Bounds on the spin states of a ligand-bridged pair of spin-3/2 ions, with an extra electron

The cluster has seven orbitals and nine electrons, with model parameters in eV:
- ions A and B: orbitals d₁, d₂ and d₃ at ε = −4; U = 3, J = 0.5
- ligand L: orbital p at ε = −4; U = 4
Each atom has Σ εᵢnᵢ + U Σ nᵢ↑nᵢ↓, plus Kanamori's (U − 5J/2)nᵢnⱼ − 2J Sᵢ·Sⱼ + J(c†ᵢ↑c†ᵢ↓cⱼ↓cⱼ↑ + h.c.) for each pair of its orbitals. The hopping −t Σσ (c†ᵢσ cⱼσ + h.c.) has t = 1 for A(d₁)–L(p) and B(d₁)–L(p).

E(S) is this finite model's lowest energy with total spin S, measured from −16 eV, the rounded minimum without hopping. Which spin is lowest, and how much of the Hilbert space does a proof need?

Bounds are rounded outwards (lower ones down, upper ones up, after a tiny safety margin that can shift even round values). Differences and percentages come from the printed numbers.

Write n(s) for an atom with n electrons and spin s. The atomic multiplets used below are
- A and B: 2(1) at −6.5; 2(0) at −5.5; 3(3/2) at −7.5; 3(1/2) at −6 and −5; 4(1) at −4.5; 4(0) at −3.5; 5(1/2) at 0
- L: 0(0) at 0; 1(1/2) at −4; 2(0) at −4

Sort the states of spin S into classes by the multiplet on each atom, merging classes that differ by a symmetry of the bond pattern. If a state's parts have lengths xₖ, then ⟨H⟩ ≥ Σ fₖxₖ² − 2Σ τₖₗxₖxₗ, where fₖ is class k's atomic energy and τₖₗ, for l < k, is the norm of the hopping between two classes. So this comparison matrix's lowest eigenvalue bounds E(S) from below. H also conserves the parity of the electron count in each of {A(d₁), L(p), B(d₁)}, A(d₂), A(d₃), B(d₂) and B(d₃), so each parity sector can have its own matrix, and E(S) is at least the least of their bounds. Numerically a lowest state lies in (even, odd, odd, even, odd) for S = 1/2, (even, odd, odd, odd, even) for S = 3/2 and (odd, odd, odd, odd, odd) for S = 5/2. There the matrix has 14 classes for S = 1/2, 10 classes for S = 3/2 and two classes for S = 5/2.

class | A L B | f | τ to earlier rows, S = 1/2 | τ to earlier rows, S = 3/2 | τ to earlier rows, S = 5/2 | x² at the bound, S = 1/2 | true weight
1 | 4(1) 2(0) 3(3/2) | 0 | – | – | – | 0.726 | 0.818
2 | 4(0) 2(0) 3(3/2) | 1 | no such state | – | no such state | – | –
3 | 4(1) 2(0) 3(1/2) | 1.5 | – | – | no such state | 0.069 | 0.020
4 | 4(0) 2(0) 3(1/2) | 2.5 | – | no such state | no such state | 0.004 | 0.0003
5 | 4(1) 2(0) 3(1/2) | 2.5 | – | – | no such state | 0.013 | 0.009
6 | 4(1) 1(1/2) 4(1) | 3 | 1.00 to 1, 1.09 to 3, 0.866 to 5 | 1.00 to 1, 1.21 to 3, 0.866 to 5 | 1.41 to 1 | 0.130 | 0.106
7 | 4(0) 2(0) 3(1/2) | 3.5 | – | no such state | no such state | 0.0005 | <10⁻⁵
8 | 4(1) 1(1/2) 4(0) | 4 | 1.00 to 3, 1.00 to 4, 0.500 to 5, 0.866 to 7 | 1.00 to 2, 1.00 to 3, 0.500 to 5 | no such state | 0.010 | 0.001
9 | 5(1/2) 1(1/2) 3(3/2) | 4.5 | 1.00 to 1 | 1.00 to 1, 1.00 to 2 | no such state | 0.036 | 0.040
10 | 4(0) 1(1/2) 4(0) | 5 | 1.12 to 4, 0.500 to 7 | no such state | no such state | 0.0003 | <10⁻⁵
11 | 5(1/2) 2(0) 2(1) | 5.5 | 1.15 to 9 | 1.15 to 9 | no such state | 0.002 | 0.002
12 | 5(1/2) 1(1/2) 3(1/2) | 6 | 1.00 to 3, 1.00 to 4, 0.816 to 11 | 1.00 to 3, 0.816 to 11 | no such state | 0.005 | 0.0002
13 | 5(1/2) 2(0) 2(0) | 6.5 | 1.41 to 12 | no such state | no such state | 0.0002 | <10⁻⁵
14 | 5(1/2) 0(0) 4(1) | 11.5 | 1.22 to 6, 0.707 to 8, 1.15 to 9, 0.816 to 12 | 1.22 to 6, 0.707 to 8, 1.15 to 9, 0.816 to 12 | no such state | 0.004 | 0.003
15 | 5(1/2) 0(0) 4(0) | 12.5 | 1.22 to 8, 0.707 to 10, 1.41 to 12 | no such state | no such state | 0.0003 | <10⁻⁵

With their entries unrounded, the matrices' lowest eigenvalues are at least −0.648, −0.713 and −0.562. Next, keep all states below a cut in f. Alone they give an upper bound. Keeping their coupling to the rest, whose own block is replaced by floors from its comparison matrix, gives a lower bound. For S = 1/2 the cuts keep 6, 104, 253, 396 and 474 of 490 states. The last row is a verified diagonalization, and the others took 1.2 s in all.

method | E(1/2) | E(3/2) | E(5/2)
classes by charge alone | ≥ −1.198 | ≥ −1.198 | ≥ −0.728
classes by multiplet | ≥ −0.814 | ≥ −1.013 | ≥ −0.728
classes by multiplet and parity | ≥ −0.648 | ≥ −0.713 | ≥ −0.562
cut at 1 eV | [−0.648, 0.001] | [−0.713, 0.001] | [−0.562, 0.001]
cut at 3 eV | [−0.648, 0.001] | [−0.641, 0.001] | [−0.562, 0.001]
cut at 6 eV | [−0.634, −0.545] | [−0.550, −0.525] | [−0.562, −0.561]
cut at 10 eV | [−0.579, −0.545] | [−0.549, −0.525] | [−0.562, −0.561]
cut at 16 eV | [−0.579, −0.578] | [−0.549, −0.548] | [−0.562, −0.561]
all states | [−0.5788, −0.5787] | [−0.5486, −0.5485] | [−0.5616, −0.5615]

For S = 1/2 the multiplet bound in the sector shown misses the last row's upper end by 0.0693 eV, or 12% of |E(1/2)|, which measures the gain from hopping. Making the true state's couplings between classes all negative changes nothing, so the slack comes from its parts not attaining the norms and floors. The ground state is a doublet, and the sextet is 17.1 to 17.3 meV higher. Given its upper bound, the rows down to the cut at 6 eV already exclude the other spins shown. Comparing the bounds by multiplet and parity with each other would wrongly favour S = 3/2.

With every hopping scaled, the bound by multiplet and parity and a numerical eigenvector give these brackets.

factor | E(1/2) | E(3/2) | E(5/2) | width/|E(1/2)|
0.25 | [−0.03505, −0.03486] | [−0.03533, −0.03468] | [−0.04111, −0.04110] | 0.55%
0.5 | [−0.1443, −0.1409] | [−0.150, −0.138] | [−0.15832, −0.15831] | 2.4%
1.5 | [−1.654, −1.305] | [−1.745, −1.229] | [−1.09808, −1.09807] | 27%
2 | [−3.038, −2.248] | [−3.010, −2.156] | [−1.70157, −1.70156] | 35%